Choosing moments to bound the energy of a seven-site cluster with 13 bonds in the Hubbard model

The seven sites have one orbital each, and the 13 bonds are 1–2–…–7, 1–4, 1–7, 2–6, 2–7, 3–7, 4–6 and 5–7. The Hamiltonian is H = −t Σ hᵢⱼ + U Σ nᵢ↑nᵢ↓, where hᵢⱼ = Σσ (c†ᵢσ cⱼσ + h.c.) hops along a bond. Here t = −1 and U = 12, so energies are in units of |t|.

E₀ is the lowest energy of this finite lattice model with seven electrons. Which of 10 families of constraints raise a lower bound on it most cheaply?

Bounds are rounded outwards (lower ones down, upper ones up), and in the table of candidates, shares between 1.5% and 2% are rounded down. Unless stated otherwise, gaps and percentages come from the printed numbers.

The one-electron levels are −2.794, −1.578, −0.573, 0, 0.229, 0.910 and 3.807, so seven free electrons leave an open shell, with one in the orbital at 0, at a total of −9.89. With the interaction, the best determinant found gives E₀ ≤ −1.7614, and a Lanczos vector of spin 1/2 over 1225 determinants gives E₀ ≤ −2.1280. Their difference, 0.3666, serves as the correlation energy.

A ground state chosen with total Sᶻ = ½ makes the matrix ⟨A†B⟩ positive semidefinite for A, B in any list of operators, and has ⟨A†(Σnᵢ − 7)⟩ = ⟨A†(Sᶻ − ½)⟩ = 0, so the least ⟨H⟩ under these conditions is a lower bound. The first list has 1, cᵢσ, nᵢ, nᵢ↑nᵢ↓, cᵢ↑cᵢ↓, the spins Sᵢ and their adjoints. Averaging over the symmetry (1↔3) leaves 223 unknown moments, and the bound is −9.3615. No state has the optimal moments found. They make site 4 empty, single and double with probabilities p₀ = 0.000, p₁ = 1.000 and p₂ = 0.000, for which Cauchy–Schwarz limits √(⟨h₁₄⟩² + ⟨h₃₄⟩² + ⟨h₄₅⟩² + ⟨h₄₆⟩²) to √(8p₁)(√p₀ + √p₂) = 0.00, yet they have √(1.019² + 1.019² + 1.142² + 0.089²) = 1.84.

At site 1 the equations of motion are
  [c₁↑, H] = c₂↑ + c₄↑ + c₇↑ + 12n₁↓c₁↑,
  [n₁↓c₁↑, H] = 12n₁↓c₁↑ + (n₁↓c₂↑ − S⁻₁c₂↓ + c†₂↓c₁↑c₁↓) + (n₁↓c₄↑ − S⁻₁c₄↓ + c†₄↓c₁↑c₁↓) + (n₁↓c₇↑ − S⁻₁c₇↓ + c†₇↓c₁↑c₁↓).
They suggest some of these 10 candidates, each taken together with adjoints, spin-rotated images and i ↔ j:
- Hubbard operators: nᵢ↓cᵢ↑ on the 7 sites
- hops: Σσ c†ᵢσ cⱼσ on the 13 bonds
- triplet pairs: cᵢ↑cⱼ↑ on the 13 bonds
- spin-dressed electrons: Sᶻᵢcⱼ↑ + S⁻ᵢcⱼ↓ on the 13 bonds
- pair-dressed holes: c†ⱼ↓cᵢ↑cᵢ↓ on the 13 bonds
- spin-3/2 operators: S⁺ᵢcⱼ↓ on the 13 bonds
- distant spin dressings: Sᶻᵢcₖ↑ + S⁻ᵢcₖ↓ on the 8 pairs i, k two bonds apart
- distant pair dressings: c†ₖ↓cᵢ↑cᵢ↓ on the 8 pairs i, k two bonds apart
- two-site density matrices: ρ ⪰ 0 on the 13 bonds
- stationarity conditions: ⟨[H, A†B]⟩ = 0, true of any eigenstate, for A and B of the form cᵢ↑ or nᵢ↓cᵢ↑

Each round tries every candidate left. The table gives the share of the remaining gap that it closes, and in brackets the moments that it adds. Of those that close at least 2% and a third of the round's largest share, the best per added moment is kept. A row ends when its family is kept, and too large means over 3500 moments. We stop after six rounds. Figures for sets whose bounds aren't printed use unrounded values.

candidate | round 1 | round 2 | round 3 | round 4 | round 5 | round 6
Hubbard operators | 83% (94)
hops | 55% (271) | 0% (231) | 1% (168) | 3% (133) | 3% (113) | 5% (113)
triplet pairs | 0.2% (216) | 0% (196) | 1.5% (196) | 0% (196) | 0% (188) | 0% (161)
spin-dressed electrons | 0% (637) | 75% (725)
pair-dressed holes | 41% (515) | 4% (647) | 8% (1052) | 13% (1204) | 14% (1164) | too large
spin-3/2 operators | 0% (958) | 1% (1056) | 41% (969) | 11% (889) | 11% (889)
distant spin dressings | 0% (262) | 19% (320) | 77% (645)
distant pair dressings | 9% (222) | 1% (298) | 1.7% (621) | 3% (701) | 3% (701) | too large
two-site density matrices | 46% (60) | 7% (0) | 3% (0) | 0.2% (0) | 0.1% (0) | 0.3% (0)
stationarity conditions | 0% (122) | 0.1% (92) | 0.4% (92) | 5% (92)

round | added | moments | largest block | seconds for the kept set | E₀ ≥ | gap/correlation energy
1 | Hubbard operators | 317 | 17 | 0.1 | −3.3514 | 334%
2 | spin-dressed electrons | 1042 | 32 | 1.0 | −2.4394 | 85%
3 | distant spin dressings | 1687 | 43 | 4.1 | −2.1999 | 20%
4 | stationarity conditions | 1779 | 43 | 3.3 | −2.1965 | 19%
5 | spin-3/2 operators | 2668 | 63 | 14 | −2.1893 | 17%
6 | hops | 2781 | 63 | 19 | −2.1860 | 16%

The spin-dressed electrons work together with the Hubbard operators: they raise the bound by under 0.001 in round 1, but by 0.9120 in round 2. Once the Hubbard operators are in, the gain from hops falls from 4.011 to under 0.001. Leaving one family out of the final set multiplies its gap by 26 (Hubbard operators), 16 (spin-dressed electrons), 3.1 (distant spin dressings), 1.05 (stationarity conditions), 1.15 (spin-3/2 operators) and 1.06 (hops).

Here are some uncertified moments of the optima found, beside the symmetry-averaged trial state's. Spin correlations are left out where the energy needn't fix them yet.

moment | round 1 | round 2 | round 6 | trial state
⟨n₁⟩ | 1.001 | 1.002 | 1.003 | 1.004
⟨n₂⟩ | 0.999 | 0.999 | 0.998 | 0.996
⟨n₄⟩ | 1.002 | 1.001 | 1.003 | 1.004
⟨n₅⟩ | 0.998 | 1.002 | 0.999 | 0.997
⟨n₁↑n₁↓⟩ | 0.024 | 0.022 | 0.022 | 0.021
⟨n₂↑n₂↓⟩ | 0.032 | 0.027 | 0.023 | 0.020
⟨n₄↑n₄↓⟩ | 0.034 | 0.028 | 0.028 | 0.027
⟨n₅↑n₅↓⟩ | 0.024 | 0.025 | 0.019 | 0.014
⟨n₆↑n₆↓⟩ | 0.031 | 0.027 | 0.022 | 0.020
⟨h₁₂⟩ | −0.448 | −0.365 | −0.358 | −0.354
⟨h₁₄⟩ | −0.438 | −0.397 | −0.350 | −0.337
⟨h₁₇⟩ | −0.424 | −0.347 | −0.327 | −0.324
⟨h₂₆⟩ | −0.438 | −0.428 | −0.382 | −0.405
⟨h₂₇⟩ | −0.488 | −0.226 | −0.141 | −0.044
⟨S₁·S₂⟩ | – | −0.331 | −0.320 | −0.357
⟨S₁·S₄⟩ | – | −0.418 | −0.328 | −0.344
⟨S₁·S₇⟩ | – | −0.351 | −0.302 | −0.318
⟨S₂·S₆⟩ | – | −0.415 | −0.372 | −0.451

The mean occupations per one-electron orbital, each rounded on its own, are:

level | round 1 | round 2 | round 6 | trial state
−2.794 | 1.656 | 1.560 | 1.511 | 1.532
−1.578 | 1.409 | 1.355 | 1.262 | 1.182
−0.573 | 1.125 | 0.978 | 0.968 | 0.920
0.000 | 0.987 | 1.005 | 1.000 | 1.000
0.229 | 0.905 | 0.903 | 0.973 | 1.000
0.910 | 0.704 | 0.790 | 0.850 | 0.920
3.807 | 0.215 | 0.409 | 0.437 | 0.446

With the multipliers checked in interval arithmetic, the families kept give −2.1860 ≤ E₀ ≤ −2.1280. For other values of U, here is the bracket with the first list and Hubbard operators, and the share of it that one more family closes.

U | −8 | −2 | 1 | 2 | 4 | 8 | 16
E₀ ≤ | −29.094 | −13.798 | −8.294 | −6.911 | −4.792 | −2.928 | −1.657
E₀ ≥ | −30.750 | −14.328 | −8.462 | −7.482 | −6.116 | −4.394 | −2.673
hops | 0% | 0% | 0% | 0% | 0% | 0% | 0%
triplet pairs | 0% | 0% | 0% | 0% | 0% | 0% | 0%
spin-dressed electrons | 8% | 17% | 70% | 68% | 58% | 67% | 78%
pair-dressed holes | 21% | 29% | 22% | 10% | 5% | 4% | 3%
spin-3/2 operators | 3% | 4% | 6% | 1% | 0.3% | 0.4% | 1%
distant spin dressings | 12% | 27% | 48% | 36% | 26% | 23% | 15%
distant pair dressings | 20% | 27% | 20% | 8% | 3% | 1% | 0.3%
two-site density matrices | 8% | 7% | 1% | 1% | 3% | 5% | 8%
stationarity conditions | 2% | 4% | 3% | 0.3% | <0.1% | 0.1% | 0.1%